A sum of squares for a multi-spin Ising model in a transverse field on a graph of five sites and seven bonds

Each site has a spin ½ with Pauli matrices X, Y, Z, and a string is a product of these. Enclose the lowest eigenvalue E₀ of
  (a) H = −3Z₁Z₂Z₃ − 3Z₂Z₃Z₄ − 3Z₂Z₃Z₅ − 4X₁ − 4X₂ − 4X₃ − 4X₄ − 4X₅
  (b) H = 3Z₁Z₂Z₃ + 2Z₂Z₃Z₄ + 3Z₂Z₃Z₅ − 2X₁ − 2X₂ − 4X₃ − 2X₄ − 2X₅

Bounds are rounded outwards (lower ones down, upper ones up). Unless stated otherwise, percentages come from the rounded numbers as printed.

(a) Giving each term its own lowest eigenvalue, E₀ ≥ −29. The aim is to write the energy as a constant plus squares A†A, whose means cannot be negative. H is unchanged by the site permutations (1 4 5), (1 4) and (2 3). Average the ground state over the group that these generate, and write ≃ between operators that then have equal means. Then H ≃ −9Z₁Z₂Z₃ − 12X₁ − 8X₂. In A†A, two strings with real coefficients leave a cross term only if they commute, and a relative factor i reverses that. Take
  A₁ = 2 − 10Z₂Z₃Z₄ + 8iY₂Z₃Z₄ + Z₁Z₄ + 3Z₄Z₅
    A₁†A₁ = 178 − 40Z₂Z₃Z₄ + 4Z₁Z₄ + 12Z₄Z₅ − 160X₂ − 20Z₁Z₂Z₃ − 60Z₂Z₃Z₅ + 6Z₁Z₅ ≃ 178 − 120Z₁Z₂Z₃ + 22Z₁Z₄ − 160X₂
  A₂ = 11 − 3Z₂Z₃Z₅ − 10X₅ − Z₁Z₅
    A₂² = 231 − 66Z₂Z₃Z₅ − 220X₅ − 22Z₁Z₅ + 6Z₁Z₂Z₃ ≃ 231 − 60Z₁Z₂Z₃ − 220X₁ − 22Z₁Z₄
Let W = A₁†A₁ + A₂², and compare it with the energy term by term:
operator | coefficient in W | in 20H
Z₁Z₂Z₃ | −120 − 60 = −180 | −180
X₁ | −220 | −240
X₂ | −160 | −160
Z₁Z₄ | 22 − 22 = 0 | 0
1 | 178 + 231 = 409 | 0
So 20H ≃ W − 409 − 20X₁. As ⟨W⟩ ≥ 0 and no string's mean exceeds 1 in size, E₀ ≥ (−409 − 20)/20 = −21.45.

For an upper bound, start from the state with X₁ = X₂ = X₃ = X₄ = X₅ = 1. With c = cos θ and s = sin θ, U = exp(iθG/2) has U†PU = cP + i·sPG if P anticommutes with G. Apply U in turn for
  G = Y₂Z₃Z₄, c₁ = 24/25, s₁ = 7/25
  G = Z₂Z₃Y₅, c₂ = 24/25, s₂ = 7/25
  G = Y₁Z₂Z₃, c₃ = 24/25, s₃ = 7/25
Only products of the fixed strings have nonzero means in the starting state, so ⟨Z₁Z₂Z₃⟩ = s₃ = 7/25, ⟨Z₂Z₃Z₄⟩ = s₁ = 7/25, ⟨Z₂Z₃Z₅⟩ = s₂ = 7/25, ⟨X₁⟩ = c₃ = 24/25, ⟨X₂⟩ = ⟨X₃⟩ = c₁c₂c₃ = 13824/15625, ⟨X₄⟩ = c₁ = 24/25, ⟨X₅⟩ = c₂ = 24/25. This gives ⟨H⟩ = −3·(7/25) − 3·(7/25) − 3·(7/25) − 4·(24/25) − 4·(13824/15625) − 4·(13824/15625) − 4·(24/25) − 4·(24/25) ≤ −21.1178.

Hence −21.45 ≤ E₀ ≤ −21.1178, a gap of 1.6% of the trial energy's depth below the spectrum's mean (at 0). Numerically (uncertified) E₀ ≈ −21.1742, so the lower bound has 83% of the slack. Of the unrounded lower bound's slack in the ground state, in shares rounded to add up, the squares in turn hold 69%, 16%, and the leftover terms 15%.

(b) Term by term, E₀ ≥ −20. H is unchanged by the site permutation (1 5). Average the ground state over the group that this generates, and write ≃ between operators that then have equal means. Then H ≃ 6Z₁Z₂Z₃ + 2Z₂Z₃Z₄ − 4X₁ − 2X₂ − 4X₃ − 2X₄. Take
  A₁ = 6 + 2Z₁Z₂Z₃ − 5X₁ − Z₁Z₄ − Z₁Z₅
    A₁² = 67 + 24Z₁Z₂Z₃ − 60X₁ − 12Z₁Z₄ − 12Z₁Z₅ − 4Z₂Z₃Z₄ − 4Z₂Z₃Z₅ + 2Z₄Z₅ ≃ 67 + 20Z₁Z₂Z₃ − 60X₁ − 10Z₁Z₄ − 12Z₁Z₅ − 4Z₂Z₃Z₄
  A₂ = 3 + 9Z₂Z₃Z₅ − 2iY₂Z₃Z₅ − 5iZ₂Y₃Z₅ + 3Z₁Z₅ + 2Z₄Z₅
    A₂†A₂ = 132 + 54Z₂Z₃Z₅ + 18Z₁Z₅ + 12Z₄Z₅ − 36X₂ − 90X₃ + 54Z₁Z₂Z₃ + 36Z₂Z₃Z₄ + 20X₂X₃ + 12Z₁Z₄ ≃ 132 + 108Z₁Z₂Z₃ + 18Z₁Z₅ + 24Z₁Z₄ − 36X₂ − 90X₃ + 36Z₂Z₃Z₄ + 20X₂X₃
  A₃ = 3 + 10Z₂Z₃Z₄ − 2Z₂Z₃Z₅ − 9iZ₂Z₃Y₄
    A₃†A₃ = 194 + 60Z₂Z₃Z₄ − 12Z₂Z₃Z₅ − 40Z₄Z₅ − 180X₄ ≃ 194 + 60Z₂Z₃Z₄ − 12Z₁Z₂Z₃ − 40Z₁Z₄ − 180X₄
Let W = 6A₁² + 4A₂†A₂ + A₃†A₃:
operator | in W | in 90H
Z₁Z₂Z₃ | 6·20 + 4·108 − 12 = 540 | 540
Z₂Z₃Z₄ | 6·(−4) + 4·36 + 60 = 180 | 180
X₁ | 6·(−60) = −360 | −360
X₂ | 4·(−36) = −144 | −180
X₃ | 4·(−90) = −360 | −360
X₄ | −180 | −180
Z₁Z₄ | 6·(−10) + 4·24 − 40 = −4 | 0
Z₁Z₅ | 6·(−12) + 4·18 = 0 | 0
X₂X₃ | 4·20 = 80 | 0
1 | 6·67 + 4·132 + 194 = 1124 | 0
So 90H ≃ W − 1124 − 36X₂ + 4Z₁Z₄ − 80X₂X₃. Thus E₀ ≥ (−1124 − 36 − 4 − 80)/90 = −622/45 ≥ −13.8223.

For an upper bound, start from the state with X₁ = X₂ = X₃ = X₄ = X₅ = 1. Apply U in turn for
  G = Y₁Z₂Z₃, c₁ = 12/13, s₁ = −5/13
  G = Z₂Z₃Y₅, c₂ = 12/13, s₂ = −5/13
  G = Z₂Z₃Y₄, c₃ = 24/25, s₃ = −7/25
Then ⟨Z₁Z₂Z₃⟩ = s₁ = −5/13, ⟨Z₂Z₃Z₄⟩ = s₃ = −7/25, ⟨Z₂Z₃Z₅⟩ = s₂ = −5/13, ⟨X₁⟩ = c₁ = 12/13, ⟨X₂⟩ = ⟨X₃⟩ = c₁c₂c₃ = 3456/4225, ⟨X₄⟩ = c₃ = 24/25, ⟨X₅⟩ = c₂ = 12/13. This gives ⟨H⟩ = 3·(−5/13) + 2·(−7/25) + 3·(−5/13) − 2·(12/13) − 2·(3456/4225) − 4·(3456/4225) − 2·(24/25) − 2·(12/13) ≤ −13.3879.

Hence −13.8223 ≤ E₀ ≤ −13.3879, a gap of 3.2% of the trial energy's depth below the spectrum's mean (at 0). Numerically E₀ ≈ −13.5333, so the lower bound has 67% of the slack. The squares hold 9%, 37%, 8%, and the leftover terms 46%.